Bounds on the spin states of a dimer of edge-sharing t₂g ions with eight electrons

The cluster has six orbitals and eight electrons, with model parameters in eV:
- ions A and B: orbitals xz, yz and xy at ε = 0; U = 1.5, J = 0.3
Each atom has Σ εᵢnᵢ + U Σ nᵢ↑nᵢ↓, plus Kanamori's (U − 5J/2)nᵢnⱼ − 2J Sᵢ·Sⱼ + J(c†ᵢ↑c†ᵢ↓cⱼ↓cⱼ↑ + h.c.) for each pair of its orbitals. The hopping −t Σσ (c†ᵢσ cⱼσ + h.c.) has t = 0.2 for A(xy)–B(xy); t = −0.2 for A(xz)–B(yz) and A(yz)–B(xz).

E(S) is this finite model's lowest energy with total spin S, measured from 10.2 eV, the rounded minimum without hopping. Which spin is lowest, and how much of the Hilbert space does a proof need?

Bounds are rounded outwards (lower ones down, upper ones up, after a tiny safety margin that can shift even round values). Unless stated otherwise, differences and percentages come from the printed numbers, and those marked ≤ are rounded up.

Write n(s) for an atom with n electrons and spin s. The atomic multiplets used below are
- A and B: 2(1) at 0.6; 2(0) at 1.2 and 2.1; 3(3/2) at 1.8; 3(1/2) at 2.7 and 3.3; 4(1) at 5.1; 4(0) at 5.7 and 6.6; 5(1/2) at 9; 6(0) at 13.5

Sort the states of spin S into classes by the multiplet on each atom, merging classes that differ by a symmetry of the bond pattern. If a state's parts have lengths xₖ, then ⟨H⟩ ≥ Σ fₖxₖ² − 2Σ τₖₗxₖxₗ, where fₖ is class k's atomic energy and τₖₗ, for l < k, is the norm of the hopping between two classes. So this comparison matrix's lowest eigenvalue bounds E(S) from below. H also conserves the parity of the electron count in each of {A(xz), B(yz)}, {A(yz), B(xz)} and {A(xy), B(xy)}, so each parity sector can have its own matrix, and E(S) is at least the least of their bounds. Numerically a lowest state lies in (even, even, even) for S = 0, (odd, even, odd) for S = 1 and (odd, odd, even) for S = 2. There the matrix has eight classes for S = 0, seven classes for S = 1 and two classes for S = 2.

class | A B | f | τ to earlier rows, S = 0 | τ to earlier rows, S = 1 | τ to earlier rows, S = 2 | x² at the bound, S = 2 | true weight
1 | 4(1) 4(1) | 0 | – | – | – | 0.800 | 0.800
2 | 4(1) 4(0) | 0.6 | no such state | – | no such state | – | –
3 | 5(1/2) 3(3/2) | 0.6 | no such state | 0.231 to 1, 0.298 to 2 | 0.400 to 1 | 0.200 | 0.200
4 | 4(0) 4(0) | 1.2 | – | no such state | no such state | – | –
5 | 4(1) 4(0) | 1.5 | no such state | 0.133 to 3 | no such state | – | –
6 | 5(1/2) 3(1/2) | 1.5 | 0.424 to 1, 0.400 to 4 | 0.346 to 1, 0.400 to 2, 0.149 to 5 | no such state | – | –
7 | 4(0) 4(0) | 2.1 | 0.200 to 6 | no such state | no such state | – | –
8 | 5(1/2) 3(1/2) | 2.1 | 0.490 to 1, 0.365 to 4, 0.346 to 7 | 0.200 to 1, 0.346 to 2, 0.346 to 5 | no such state | – | –
9 | 4(0) 4(0) | 3 | 0.327 to 8 | no such state | no such state | – | –
10 | 6(0) 2(1) | 3.9 | no such state | 0.231 to 3, 0.258 to 6, 0.200 to 8 | no such state | – | –
11 | 6(0) 2(0) | 4.5 | 0.346 to 6, 0.200 to 8 | no such state | no such state | – | –
12 | 6(0) 2(0) | 5.4 | 0.400 to 8 | no such state | no such state | – | –

With their entries unrounded, the matrices' lowest eigenvalues are at least −0.2450, −0.2353 and −0.2001. Next, keep all states below a cut in f. Alone they give an upper bound. Keeping their coupling to the rest, whose own block is replaced by floors from its comparison matrix, gives a lower bound. For S = 2 the cuts keep 15 and 15 of 15 states. The last row is a verified diagonalization, and the others took 0.2 s in all.

method | E(0) | E(1) | E(2)
classes by charge alone | ≥ −0.276 | ≥ −0.467 | ≥ −0.201
classes by multiplet | ≥ −0.245 | ≥ −0.291 | ≥ −0.201
classes by multiplet and parity | ≥ −0.245 | ≥ −0.236 | ≥ −0.201
cut at 1 eV | [−0.233, 0.001] | [−0.188, −0.094] | [−0.201, −0.199]
cut at 3 eV | [−0.153, −0.149] | [−0.185, −0.178] | [−0.201, −0.199]
all states | [−0.1525, −0.1524] | [−0.1843, −0.1842] | [−0.2001, −0.1999]

For S = 2 the multiplet bound in the sector shown is tight to 10⁻⁶ eV before rounding. The ground state is a quintet, and the triplet is 15.6 to 15.9 meV higher. Given its upper bound, the rows down to the cut at 3 eV already exclude the other spins shown. Comparing the bounds by multiplet and parity with each other would wrongly favour S = 0. Successive intervals from S = 0 are in the ratio 1 : 0.49, where a Heisenberg coupling gives 1 : 2 and pure double exchange gives equal ones.

With every hopping scaled, the bound by multiplet and parity and a numerical eigenvector give these brackets.

factor | E(0) | E(1) | E(2) | width/|E(2)|
0.25 | [−0.0148, −0.0093] | [−0.0121, −0.0097] | [−0.01623, −0.01622] | ≤0.07%
0.5 | [−0.060, −0.037] | [−0.052, −0.040] | [−0.06056, −0.06055] | ≤0.02%
1.5 | [−0.550, −0.344] | [−0.544, −0.429] | [−0.37083, −0.37082] | ≤0.01%
2 | [−0.940, −0.598] | [−0.916, −0.733] | [−0.55441, −0.55440] | ≤0.01%